³¹Si in the d5/2–s1/2–d3/2 shell model with a contact force

³¹Si is modelled as six protons and nine neutrons outside an inert ¹⁶O core, in the finite basis of the orbits 0d5/2, 1s1/2 and 0d3/2 at ε = 0, 0.9 and 5.1 MeV. They interact only through the contact force −C b³ δ(r₁ − r₂), for oscillator orbitals of length b, with C = 80 MeV. Bound the ground-state energy E, the lowest of 23,558 levels.

Bounds are rounded outwards (lower ones down, upper ones up). Gaps come from the printed numbers, and each set of other percentages is rounded to sum to 100%, counting any unlisted rest.

Diagonal elements of the interaction V, in MeV:
d5/2–d5/2, J = 0…5: −4.00, −2.17, −0.91, −1.22, −0.38, −1.90
d5/2–s1/2, J = 2, 3: −0.63, −1.59 (T = 0) and −0.95, 0 (T = 1)
d5/2–d3/2, J = 1…4: −4.80, −1.90, −0.99, −1.90 (T = 0) and 0, −0.46, 0, −1.52 (T = 1)
s1/2–s1/2, J = 0, 1: −3.25, −3.25
s1/2–d3/2, J = 1, 2: −1.59, −0.95 (T = 0) and 0, −0.63 (T = 1)
d3/2–d3/2, J = 0…3: −2.67, −1.60, −0.53, −1.60
Between J = 0 pairs in d5/2, s1/2, d3/2, V ≈ [−4.00, −1.37, −3.27; −1.37, −3.25, −1.12; −3.27, −1.12, −2.67].

Average over all determinants of protons (d5/2)⁶, neutrons (d5/2)⁶ (s1/2)² (d3/2)¹. Pair counts times means of the unrounded V, isospin 0 then 1, are 21·(−1.714) + 45·(−0.800) for d5/2–d5/2, 6·(−1.191) + 18·(−0.397) for d5/2–s1/2, 3·(−2.000) + 9·(−0.667) for d5/2–d3/2, 1·(−3.254) for s1/2–s1/2 and 2·(−0.397) for s1/2–d3/2. With Σε = 6.9, this centroid gives E ≤ −95.43.

H is the sum over 105 pairs of V + (ε₁ + ε₂)/14, whose lowest eigenvalues, with their (J, T), are at least −7.171 (0, 1), −7.162 (1, 0), −2.842 (3, 0) and −2.711 (2, 1). So E ≥ 105·(−7.171) ≥ −752.96. By Sasaki's bound one pair state holds at most (15 − 1)/2 = 7 pairs, so filling the multiplets gives E ≥ 21·(−7.171) + 21·(−7.162) + 49·(−2.842) + 14·(−2.711) ≥ −478.21.

Minimizing ⟨H⟩ over two-body density matrices that obey necessary conditions gives a lower bound. Coupled to good angular momentum, the matrix has 63 entries, with ⟨T²⟩ ≥ 15/4. D, Q and G require ⟨O†O⟩ ≥ 0 for O = aa, a†a† and a†a, and T1 and T2 require ⟨O†O + OO†⟩ ≥ 0 for a†a†a† and a†a†a, in blocks labelled by the rank and isospin of O. Where a row's optimum clearly violates a block not yet imposed, one is named. The last row gives up isospin averaging, to fix exactly Z = 6 valence protons.
conditions | blocks, largest size | E ≥ | gap | violated eigenvalue | time
D | 10, 5 | −752.93 | 6482% | G(1, 0): −8.8 | 20 ms
DQ | 20, 5 | −307.98 | 2028% | G(1, 0): −3.3 | 40 ms
DG | 22, 8 | −120.74 | 153% | Q(3, 0): −0.21 | 50 ms
DQG | 32, 8 | −118.14 | 127% | T2(3/2, 1/2): −0.25 | 60 ms
+T1 | 45, 22 | −117.10 | 117% | T2(3/2, 1/2): −0.16 | 0.1 s
+T2 | 60, 66 | −112.44 | 70% | – | 0.7 s
+sharp Z | 64, 130 | −109.09 | 37% | – | 15 s
From above, Hartree–Fock (0.2 s) gives −98.48 and diagonalization (23,558 states, 2 s) gives −105.42. So −109.09 ≤ E ≤ −105.42 MeV, with the lower bound from the +sharp Z row, whose own certificate isn't printed. Gaps to that upper bound are shares of 9.99 MeV, the trial state's gain below the centroid.

In the trial state, the DQG certificate's squares make up its gap of 12.72 MeV (G 79%, Q 20%, D 1%). Of its 12 G blocks, these matter most. Listed, from unrounded values, are the lowest eigenvalue at the DQ optimum, the MeV lost if the block is dropped, its squares' value in the trial state, and the main transitions in its leading square.
block | eigenvalue | loss | value | transitions
(1, 0) | −3.27 | 23 | 1.72 | 56% d5/2→d5/2, 23% d3/2→d5/2, 14% s1/2→s1/2
(3, 0) | −3.27 | 7.8 | 1.55 | 45% d3/2→d5/2, 28% d5/2→d5/2, 17% d3/2→d3/2
(1, 1) | −0.78 | 6.1 | 4.19 | 42% d3/2→d5/2, 22% d5/2→d5/2, 15% s1/2→s1/2
(2, 0) | −2.74 | 3.8 | 1.11 | 39% s1/2→d5/2, 33% d3/2→s1/2, 18% d5/2→s1/2
(2, 1) | −0.65 | 0.91 | 1.31 | 32% d3/2→d5/2, 24% s1/2→d5/2, 17% d3/2→s1/2
(0, 1) | 1.19 | 0.050 | 0.23 | 86% s1/2→s1/2, 8% d5/2→d5/2, 6% d3/2→d3/2

The orbits' occupations (uncertified), and the number of pairs in the fullest J = 0 isotriplet, with I the total spin:
optimum | d5/2 | s1/2 | d3/2 | pairs | ⟨I²⟩
DQ | 8.04 | 2.70 | 4.26 | 36.69 | −347.5
DQG | 9.00 | 2.41 | 3.59 | 3.18 | 0.04
+T1 | 8.80 | 2.70 | 3.50 | 2.98 | 0.04
+T2 | 9.49 | 3.00 | 2.51 | 3.14 | 1.5
Hartree–Fock | 10.04 | 3.50 | 1.46 | 2.38 | 13.5
diagonalization | 9.61 | 3.33 | 2.07 | 3.15 | 3.8

The lowest level of each of these spins, with the same H, has these two lower bounds and upper bound:
I | DQG | +T2, proton number fixed exactly | E ≤
1/2 | −118.07 | −108.99 | −103.70
3/2 | −117.73 | −108.56 | −105.42
5/2 | −117.11 | −107.84 | −103.54
7/2 | −116.25 | −106.79 | −101.67
9/2 | −115.12 | −105.37 | −100.77
11/2 | −113.72 | −103.57 | −99.06
13/2 | −112.05 | −101.35 | −96.56
These figures can't order I = 1/2, 5/2 or 7/2 against I = 3/2. Above the I = 3/2 level, I = 9/2 lies at 0.05 to 7.79, I = 11/2 lies at 1.85 to 9.50 and I = 13/2 lies at 4.07 to 12.00 MeV.